A sum of squares for the transverse-field Ising model on a bow tie

Each site has a spin ½ with Pauli matrices X, Y, Z, and a string is a product of these. Enclose the lowest eigenvalue E₀ of
  (a) H = Z₁Z₂ + Z₁Z₃ + Z₂Z₃ + Z₃Z₄ + Z₃Z₅ + Z₄Z₅ − X₁ − X₂ − X₃ − X₄ − X₅
  (b) H = −Z₁Z₂ − 2Z₁Z₃ − Z₂Z₃ − 2Z₃Z₄ − Z₃Z₅ − Z₄Z₅ − 2X₁ − 3X₂ − 2X₃ − 2X₄ − 3X₅

Bounds are rounded outwards (lower ones down, upper ones up). Unless stated otherwise, percentages come from the rounded numbers as printed.

(a) Giving each term its own lowest eigenvalue, E₀ ≥ −11. The aim is to write the energy as a constant plus squares A†A, whose means cannot be negative. H is unchanged by the site permutations (1 4 2 5) and (1 2). Average the ground state over the group that these generate, and write ≃ between operators that then have equal means. Then H ≃ 2Z₁Z₂ + 4Z₁Z₃ − 4X₁ − X₃. In A†A, two strings with real coefficients leave a cross term only if they commute, and a relative factor i reverses that. Take
  A₁ = Z₁Z₂ + 2Z₂Z₃ − 2X₂ + 4X₃ − iZ₁Y₃ − 3iZ₂Y₃ − iZ₃Y₄
    A₁†A₁ = 36 + 12Z₁Z₃ + 4Z₁Z₂X₃ − 12X₃ − 16X₂X₃ + 12Y₂Y₃ + 24Z₂Z₃ − 8Y₃Y₄ + 6Z₁Z₂ ≃ 36 + 36Z₁Z₃ + 4Z₁Z₂X₃ − 12X₃ − 16X₁X₃ + 4Y₁Y₃ + 6Z₁Z₂
  A₂ = 11 + 2Z₁Z₂ + Z₁Z₃ + 5Z₂Z₃ − 9X₂ − X₃ + 2iZ₁Y₂
    A₂†A₂ = 237 + 90Z₁Z₂ + 42Z₁Z₃ + 114Z₂Z₃ − 190X₂ − 22X₃ − 4Z₁Z₂X₃ + 2Z₁X₂Z₃ + 18X₂X₃ ≃ 237 + 90Z₁Z₂ + 156Z₁Z₃ − 190X₁ − 22X₃ − 4Z₁Z₂X₃ + 2Z₁X₂Z₃ + 18X₁X₃
Let W = A₁†A₁ + A₂†A₂, and compare it with the energy term by term:
operator | coefficient in W | in 48H
Z₁Z₂ | 6 + 90 = 96 | 96
Z₁Z₃ | 36 + 156 = 192 | 192
X₁ | −190 | −192
X₃ | −12 − 22 = −34 | −48
Z₁Z₂X₃ | 4 − 4 = 0 | 0
X₁X₃ | −16 + 18 = 2 | 0
Y₁Y₃ | 4 | 0
Z₁X₂Z₃ | 2 | 0
1 | 36 + 237 = 273 | 0
So 48H ≃ W − 273 − 2X₁ − 14X₃ − 2X₁X₃ − 4Y₁Y₃ − 2Z₁X₂Z₃. As ⟨W⟩ ≥ 0 and no string's mean exceeds 1 in size, E₀ ≥ (−273 − 2 − 14 − 2 − 4 − 2)/48 = −99/16 = −6.1875.

For an upper bound, start from the state with X₁ = X₂ = X₃ = X₄ = X₅ = 1. With c = cos θ and s = sin θ, U = exp(iθG/2) has U†PU = cP + i·sPG if P anticommutes with G. Apply U in turn for
  G = Z₃Y₄, c₁ = 15/17, s₁ = −8/17
  G = Y₁Z₃, c₂ = 15/17, s₂ = −8/17
  G = Y₄Z₅, c₃ = 12/13, s₃ = −5/13
  G = Y₁Z₂, c₄ = 12/13, s₄ = −5/13
Only products of the fixed strings have nonzero means in the starting state, so ⟨Z₁Z₂⟩ = c₂s₄ = −75/221, ⟨Z₁Z₃⟩ = s₂c₄ = −96/221, ⟨Z₂Z₃⟩ = ⟨Z₃Z₅⟩ = 0, ⟨Z₃Z₄⟩ = s₁c₃ = −96/221, ⟨Z₄Z₅⟩ = c₁s₃ = −75/221, ⟨X₁⟩ = c₂c₄ = 180/221, ⟨X₂⟩ = c₄ = 12/13, ⟨X₃⟩ = c₁c₂ = 225/289, ⟨X₄⟩ = c₁c₃ = 180/221, ⟨X₅⟩ = c₃ = 12/13. This gives ⟨H⟩ = −75/221 − 96/221 − 96/221 − 75/221 − 180/221 − 12/13 − 225/289 − 180/221 − 12/13 ≤ −5.8011.

Hence −6.1875 ≤ E₀ ≤ −5.8011, a gap of 6.7% of the trial energy's depth below the spectrum's mean (at 0). Numerically (uncertified) E₀ ≈ −5.9415, so the lower bound has 64% of the slack. Of the unrounded lower bound's slack in the ground state, in shares rounded to add up, the squares in turn hold 20%, 7%, and the leftover terms 73%.

(b) Term by term, E₀ ≥ −20. H is unchanged by the site permutation (1 4)(2 5). Average the ground state over the group that this generates, and write ≃ between operators that then have equal means. Then H ≃ −2Z₁Z₂ − 4Z₁Z₃ − 2Z₂Z₃ − 4X₁ − 6X₂ − 2X₃. Take
  A₁ = 2 − 3X₃ − iZ₁Y₃ − 2iZ₃Y₄
    A₁†A₁ = 18 − 12X₃ − 6Z₁Z₃ + 12Y₃Y₄ ≃ 18 − 12X₃ − 6Z₁Z₃ + 12Y₁Y₃
  A₂ = 3Z₃ − 4Z₄ − iY₃ + 3iY₄
    A₂†A₂ = 35 − 24Z₃Z₄ − 6X₃ − 24X₄ − 6Y₃Y₄ ≃ 35 − 24Z₁Z₃ − 6X₃ − 24X₁ − 6Y₁Y₃
  A₃ = Z₃ + Z₄ − 4Z₅ + 3iY₅
    A₃†A₃ = 27 + 2Z₃Z₄ − 8Z₃Z₅ − 8Z₄Z₅ − 24X₅ ≃ 27 + 2Z₁Z₃ − 8Z₂Z₃ − 8Z₁Z₂ − 24X₂
Let W = A₁†A₁ + 2A₂†A₂ + 3A₃†A₃:
operator | in W | in 12H
Z₁Z₂ | 3·(−8) = −24 | −24
Z₁Z₃ | −6 + 2·(−24) + 3·2 = −48 | −48
Z₂Z₃ | 3·(−8) = −24 | −24
X₁ | 2·(−24) = −48 | −48
X₂ | 3·(−24) = −72 | −72
X₃ | −12 + 2·(−6) = −24 | −24
Y₁Y₃ | 12 + 2·(−6) = 0 | 0
1 | 18 + 2·35 + 3·27 = 169 | 0
So 12H ≃ W − 169. As ⟨W⟩ ≥ 0, E₀ ≥ −169/12 ≥ −14.0834.

For an upper bound, start from the state with X₁ = X₂ = X₃ = X₄ = X₅ = 1. Apply U in turn for
  G = Z₃Y₄, c₁ = 15/17, s₁ = 8/17
  G = Y₁Z₃, c₂ = 15/17, s₂ = 8/17
  G = Y₂Z₃, c₃ = 24/25, s₃ = 7/25
  G = Z₃Y₅, c₄ = 24/25, s₄ = 7/25
Then ⟨Z₁Z₂⟩ = s₂s₃ = 56/425, ⟨Z₁Z₃⟩ = s₂ = 8/17, ⟨Z₂Z₃⟩ = s₃ = 7/25, ⟨Z₃Z₄⟩ = s₁ = 8/17, ⟨Z₃Z₅⟩ = s₄ = 7/25, ⟨Z₄Z₅⟩ = s₁s₄ = 56/425, ⟨X₁⟩ = c₂ = 15/17, ⟨X₂⟩ = c₃ = 24/25, ⟨X₃⟩ = c₁c₂c₃c₄ = 5184/7225, ⟨X₄⟩ = c₁ = 15/17, ⟨X₅⟩ = c₄ = 24/25. This gives ⟨H⟩ = −56/425 − 2·(8/17) − 7/25 − 2·(8/17) − 7/25 − 56/425 − 2·(15/17) − 3·(24/25) − 2·(5184/7225) − 2·(15/17) − 3·(24/25) ≤ −13.4303.

Hence −14.0834 ≤ E₀ ≤ −13.4303, a gap of 4.9% of the trial energy's depth below the spectrum's mean (at 0). Numerically E₀ ≈ −13.7119, so the lower bound has 57% of the slack. The squares hold 55%, 10%, 35%.